Order of two Bloch levels at X in a square lattice with plane group p4mm

A particle in the infinite continuum has H = −∇² + V, with

V = 0.8 C₁ + 1.5 C₂ + 0.6 C₃ + C₄
C₁ = cos x + cos y
C₂ = cos x cos y
C₃ = cos 2x + cos 2y
C₄ = cos 2x cos y + cos x cos 2y

Lengths are in units of a/2π and energies of (2πħ/a)²/2m, for a square of side a. Reciprocal vectors G = (h, j) have integer entries, and |G|² = h² + j².

At Bloch vector k = (1/2, 0), sector A is odd under (x, y) → (−x, −y) and (−x, y). Sector B is even under (−x, y) and (x, −y). Bound their lowest levels, E_A and E_B, and Δ = E_B − E_A.

Bounds are rounded outwards (lower ones down, upper ones up). Percentages, and bounds on Δ for this V, come from the printed numbers.

Term by term V ≥ −(0.8×2 + 1.5×1 + 0.6×2 + 1×2) = −6.3, and subdividing the cell proves V ≥ v = −1.21.

Sector A has symmetrized waves of kinetic energy 0.25, 1.25, 2.25, …, of which 18 are needed.

function | kinetic energy t | mean square
f₁ = sin(x/2) | 0.25 | 1/2
f₂ = sin(x/2) cos y | 1.25 | 1/4
f₃ = sin(3x/2) | 2.25 | 1/2
f₄ = sin(3x/2) cos y | 3.25 | 1/4
f₅ = sin(x/2) cos 2y | 4.25 | 1/4
f₆ = sin(5x/2) | 6.25 | 1/2
f₇ = sin(3x/2) cos 2y | 6.25 | 1/4
f₈ = sin(5x/2) cos y | 7.25 | 1/4
f₉ = sin(x/2) cos 3y | 9.25 | 1/4
f₁₀ = sin(5x/2) cos 2y | 10.25 | 1/4
f₁₁ = sin(3x/2) cos 3y | 11.25 | 1/4
f₁₂ = sin(7x/2) cos y | 13.25 | 1/4
f₁₃ = sin(5x/2) cos 3y | 15.25 | 1/4
f₁₄ = sin(7x/2) cos 2y | 16.25 | 1/4
f₁₅ = sin(x/2) cos 4y | 16.25 | 1/4
f₁₆ = sin(3x/2) cos 4y | 18.25 | 1/4
f₁₇ = sin(7x/2) cos 3y | 21.25 | 1/4
f₁₈ = sin(5x/2) cos 4y | 22.25 | 1/4

C₁f₁ = −(1/2) f₁ + f₂ + (1/2) f₃
C₂f₁ = −(1/2) f₂ + (1/2) f₄
C₃f₁ = −(1/2) f₃ + f₅ + (1/2) f₆
C₄f₁ = −(1/2) f₄ − (1/2) f₅ + (1/2) f₇ + (1/2) f₈
Vf₁ = −0.4 f₁ + 0.05 f₂ + 0.1 f₃ + 0.25 f₄ + 0.1 f₅ + 0.3 f₆ + 0.5 f₇ + 0.5 f₈
C₁f₇ = (1/2) f₄ + (1/2) f₅ + (1/2) f₁₀ + (1/2) f₁₁
C₂f₇ = (1/4) f₂ + (1/4) f₈ + (1/4) f₉ + (1/4) f₁₃
C₃f₇ = (1/2) f₃ − (1/2) f₅ + (1/2) f₁₄ + (1/2) f₁₆
C₄f₇ = (1/4) f₁ − (1/4) f₂ + (1/4) f₆ − (1/4) f₉ + (1/4) f₁₂ + (1/4) f₁₅ + (1/4) f₁₇ + (1/4) f₁₈
Vf₇ = 0.25 f₁ + 0.125 f₂ + 0.3 f₃ + 0.4 f₄ + 0.1 f₅ + 0.25 f₆ + 0.375 f₈ + 0.125 f₉ + 0.4 f₁₀ + 0.4 f₁₁ + 0.25 f₁₂ + 0.375 f₁₃ + 0.3 f₁₄ + 0.25 f₁₅ + 0.3 f₁₆ + 0.25 f₁₇ + 0.25 f₁₈

So f₁ has energy θ = 0.25 − 0.4 = −0.15, and squared couplings (after normalization) w₂ = 0.05²/2 = 0.00125, w₃ = 0.1² = 0.01, w₄ = 0.25²/2 = 0.03125, w₅ = 0.1²/2 = 0.005, w₆ = 0.3² = 0.09, w₇ = 0.5²/2 = 0.125 and w₈ = 0.5²/2 = 0.125. Orthogonal to f₁ and f₇, H ≥ t + v ≥ 1.25 − 1.21 = 0.04. So E = −0.2237 is a lower bound if the Schur complement of H − E on f₁ and f₇ is nonnegative. Each other function lowers that by at most the product of its couplings over t + v − E, which leaves 1/2 × [[a, b], [b, c]], with
a = 0.0737 − 0.00125/0.2637 − 0.01/1.2637 − 0.03125/2.2637 − 0.005/3.2637 − 0.09/5.2637 − 0.125/6.2637 ≥ 0.00865
c = 3.23685 − 0.0078125/0.2637 − 0.09/1.2637 − 0.08/2.2637 − 0.005/3.2637 − 0.0625/5.2637 − 0.0703125/6.2637 − 0.0078125/8.2637 − 0.08/9.2637 − 0.08/10.2637 − 0.03125/12.2637 − 0.0703125/14.2637 − 0.07625/15.2637 − 0.045/17.2637 − 0.03125/20.2637 − 0.03125/21.2637 ≥ 3.04056
|b| = |0.25 − 0.003125/0.2637 − 0.03/1.2637 − 0.05/2.2637 − 0.005/3.2637 − 0.075/5.2637 − 0.09375/6.2637| ≤ 0.16158
As a > 0 and ac ≥ b², E_A ≥ −0.2237. From above, f₁ + u f₇ has energy (−0.15 + 0.5 u + 3.125 u²)/(1 + 0.5 u²), and u = −0.078 gives E_A ≤ −0.1694.

Sector B starts at t = 0.25, 1.25, 2.25, …, of which eleven are needed.

function | t | mean square
g₁ = cos(x/2) | 0.25 | 1/2
g₂ = cos(x/2) cos y | 1.25 | 1/4
g₃ = cos(3x/2) | 2.25 | 1/2
g₄ = cos(3x/2) cos y | 3.25 | 1/4
g₅ = cos(x/2) cos 2y | 4.25 | 1/4
g₆ = cos(5x/2) | 6.25 | 1/2
g₇ = cos(3x/2) cos 2y | 6.25 | 1/4
g₈ = cos(5x/2) cos y | 7.25 | 1/4
g₉ = cos(x/2) cos 3y | 9.25 | 1/4
g₁₀ = cos(5x/2) cos 2y | 10.25 | 1/4
g₁₁ = cos(3x/2) cos 3y | 11.25 | 1/4

C₁g₁ = (1/2) g₁ + g₂ + (1/2) g₃
C₂g₁ = (1/2) g₂ + (1/2) g₄
C₃g₁ = (1/2) g₃ + g₅ + (1/2) g₆
C₄g₁ = (1/2) g₄ + (1/2) g₅ + (1/2) g₇ + (1/2) g₈
Vg₁ = 0.4 g₁ + 1.55 g₂ + 0.7 g₃ + 1.25 g₄ + 1.1 g₅ + 0.3 g₆ + 0.5 g₇ + 0.5 g₈
C₁g₂ = (1/2) g₁ + (1/2) g₂ + (1/2) g₄ + (1/2) g₅
C₂g₂ = (1/4) g₁ + (1/4) g₃ + (1/4) g₅ + (1/4) g₇
C₃g₂ = (1/2) g₂ + (1/2) g₄ + (1/2) g₈ + (1/2) g₉
C₄g₂ = (1/4) g₂ + (1/4) g₃ + (1/4) g₄ + (1/4) g₆ + (1/4) g₇ + (1/4) g₉ + (1/4) g₁₀ + (1/4) g₁₁
Vg₂ = 0.775 g₁ + 0.95 g₂ + 0.625 g₃ + 0.95 g₄ + 0.775 g₅ + 0.25 g₆ + 0.625 g₇ + 0.3 g₈ + 0.55 g₉ + 0.25 g₁₀ + 0.25 g₁₁

Here θ = 0.25 + 0.4 = 0.65, and w₂ = 1.55²/2 = 1.20125, w₃ = 0.7² = 0.49, w₄ = 1.25²/2 = 0.78125, w₅ = 1.1²/2 = 0.605, w₆ = 0.3² = 0.09, w₇ = 0.5²/2 = 0.125 and w₈ = 0.5²/2 = 0.125. Keeping g₁ and g₂, with E = −0.3 below 2.25 − 1.21:
a = 0.95 − 0.49/1.34 − 0.78125/2.34 − 0.605/3.34 − 0.215/5.34 − 0.125/6.34 ≥ 0.009
c = 1.25 − 0.390625/1.34 − 0.45125/2.34 − 0.3003125/3.34 − 0.2578125/5.34 − 0.045/6.34 − 0.15125/8.34 − 0.03125/9.34 − 0.03125/10.34 ≥ 0.595
|b| = |0.775 − 0.4375/1.34 − 0.59375/2.34 − 0.42625/3.34 − 0.23125/5.34 − 0.075/6.34| ≤ 0.013
As a > 0 and ac ≥ b², E_B ≥ −0.3. From above, g₁ + u g₂ has energy (0.65 + 1.55 u + 1.1 u²)/(1 + 0.5 u²), and u = −0.73 gives E_B ≤ 0.09.

So far −0.1306 ≤ Δ ≤ 0.3137, which leaves the order open. Now let P project on a sector's n functions of least kinetic energy, listed above or not. Ritz's upper bound ignores the rest. Schur's lower bound keeps the couplings to them, but lowers V to −1.21 among them. Aronszajn's lowers W = V + 1.21 ≥ 0 to WP(PWP)⁻¹PW, and also bounds the second level, which Temple's inequality needs.

sector | n | Ritz (upper) | Schur | Aronszajn | Temple | (upper − best lower)/splitting | time
A | 1 | −0.150 | −0.239 | −0.230 | −2.137 | 45% | 4 ms
A | 3 | −0.154 | −0.228 | −0.210 | −0.490 | 31% | 3 ms
A | 7 | −0.187 | −0.202 | −0.201 | −0.277 | 7.9% | 3 ms
A | 16 | −0.199555 | −0.199621 | −0.199619 | −0.200807 | 0.036% | 4 ms
A | 37 | −0.19961565 | −0.19961567 | −0.19961567 | −0.19961592 | 1.1×10⁻⁵% | 5 ms
B | 1 | 0.65 | −1.10 | −0.45 | no bound | 618% | 3 ms
B | 3 | 0.06 | −0.11 | −0.05 | −0.25 | 62% | 3 ms
B | 7 | −0.006 | −0.026 | −0.024 | −0.130 | 10% | 3 ms
B | 16 | −0.021564 | −0.021621 | −0.021618 | −0.022542 | 0.030% | 4 ms
B | 37 | −0.02161394 | −0.02161398 | −0.02161398 | −0.02161478 | 2.2×10⁻⁵% | 6 ms

Hence 0.17800167 ≤ Δ ≤ 0.17800173, and A is lower. Among all the levels at this k (uncertified), E_A is band 1 and E_B is band 2.

First-order perturbation theory gives Δ = 0.8. Second order gives −0.15 − 0.00125/1 − 0.01/2 − 0.03125/3 − 0.005/4 − 0.215/6 − 0.125/7 ≈ −0.2216 for A, which is provably too low, by about 12% of |Δ|. For B it gives 0.65 − 1.20125/1 − 0.49/2 − 0.78125/3 − 0.605/4 − 0.215/6 − 0.125/7 ≈ −1.2616, which is provably too low, by about 697% of |Δ|.

By Hellmann–Feynman, ⟨C⟩ is a level's slope in that term's amplitude. The means in the converged states are uncertified, and the last column is proved.

term | mean in f₁ | in state A | in g₁ | in state B | Δ without the term
C₁ | −1/2 | −0.49 | 1/2 | 0.02 | [−0.0749, −0.0748]
C₂ | 0 | −0.02 | 0 | −0.25 | [0.742, 0.743]
C₃ | 0 | −0.04 | 0 | −0.12 | [0.203, 0.204]
C₄ | 0 | −0.03 | 0 | −0.05 | [0.209, 0.210]

Removing C₁ reverses the order.